Antiferromagnetic spin-1 bosons on the chain at filling 1/2

Each site of the infinite chain holds any number of spin-1 bosons, with Cartesian components a, b, c, total number n and total spin S. A site has 2 neighbours.
H = −Σ_⟨ij⟩ K_ij + Σ u_i, with K_ij = a_i†a_j + b_i†b_j + c_i†c_j + h.c. and u = 8n(n − 1) + 0.8(S² − 2n).
Bound e, the lowest energy per site at mean density ⟨n⟩ = 1/2.

Bounds and percentage ranges are rounded outwards (lower ends down, upper ends up). Gaps and other percentages come from the printed numbers.

Anderson's bound writes H as a sum of overlapping cluster Hamiltonians h, each at least its lowest level. Single bonds need no chemical potential here. Each h conserves N = Σ n, so small N can be diagonalized (levels at or near the minimum are rounded down, to certified floors). For the tail of large N, h is bounded by a sum of one-site floors, since ±K_ij ≤ n_i + n_j, and S² ≥ 0 gives u ≥ −9.6n + 8n².
A bond has h = −K₁₂ + ½(u₁ + u₂). For N = 0…2 the lowest levels are 0, −1.0001, −0.574. For whole n the floor is 4n² − 5.8n ≥ 5n − 6.8 on each end, so h ≥ 5N − 13.6, which is at least 1.4 from N = 3 on. So e ≥ −1.0001 ≥ −1.001.

Trial states bound e from above. The best Gutzwiller product of one-site states that was found has probabilities P(0), P(1), … ≈ 0.505, 0.491, 0.004, <0.001, … with a condensate amplitude of 0.56. From its unrounded amplitudes, on-site energy 0.0672 and hopping −0.6337 give e ≤ −0.566. Products of clusters of 2 sites, holding 1/2 of the bonds, give −0.617. Matrix-product states of bond dimension 2, 4, 8 and 12 give −0.681, −0.692, −0.694 and −0.694.

In the table, a cluster's bonds first have equal weights within a class, each with its share of its ends. Then each u, n and bond gets its own weight. The chemical potential is optimized for every entry. Sectors up to the listed N are certified one by one, on symmetric states, which hold the lowest level by Perron–Frobenius. A star is all the bonds at one site. Gaps from the reweighted bounds to −0.694 are relative to T = 0.747, the size of the hopping energy in the matrix-product state.
clusters | sites | N ≤ | states in the largest sector | e ≥ (equal) | e ≥ (reweighted) | gap | seconds
bonds | 2 | 11 | 2184 | −1.001 | −1.001 | 41% | 0.2
stars | 3 | 5 | 678 | −0.776 | −0.776 | 11% | 0.2
4 consecutive sites | 4 | 6 | 6216 | −0.796 | −0.773 | 11% | 0.6
5 consecutive sites | 5 | 8 | 160380 | −0.743 | −0.732 | 5.1% | 75

Once averaged over the lattice's symmetries, a state has the same ⟨n⟩, ⟨u⟩ and ⟨K⟩ throughout each class, and reweighting exploits that. The optimum of the equally weighted 5 consecutive sites has these uncertified averages:
part | averages | its best share of the class's u or K
α: 2 sites of degree 1 | ⟨n⟩ = 0.51, ⟨u⟩ = 0.042 | 0.16
β: 2 sites of degree 2 | ⟨n⟩ = 0.50, ⟨u⟩ = 0.055 | 0.50
γ: 1 site of degree 2 | ⟨n⟩ = 0.49, ⟨u⟩ = 0.055 | 0.34
2 bonds α–β | ⟨K⟩ = 0.86 | 0.34
2 bonds β–γ | ⟨K⟩ = 0.72 | 0.66
After reweighting, ⟨u⟩ = 0.055 on sites and ⟨K⟩ = 0.79 on bonds. Leaving the weights of n, of u or of the bonds unoptimized gives −0.733, −0.734 or −0.742. With all weights free, also making equivalent sites agree on every P(n) up to n = 4 adds nothing visible. At the reweighted optimum (−0.732) the 5-site cluster has N = 2 and 3 with weights 0.50 and 0.50, and P(n) ≈ 0.504, 0.492, 0.004, <0.001, … on a site of degree 2, against 0.504, 0.493, 0.003, <0.001, … in the matrix-product state. Thus −0.732 ≤ e ≤ −0.694, and the Gutzwiller bound is too high by 17% to 23% of T.

With the hopping scaled by s, using reweighted 4 consecutive sites:
s | e ≥ | Gutzwiller e ≤
1/4 | −0.182 | −0.129
1/2 | −0.372 | −0.266
3/4 | −0.569 | −0.412
5/4 | −0.983 | −0.728
3/2 | −1.197 | −0.899
2 | −1.637 | −1.261
As e is concave in s, the true hopping energy at s = 1 is at least (−1.637 + 0.694)/1 = −0.943 and at most (−0.694 + 0.182)/0.75 < −0.682.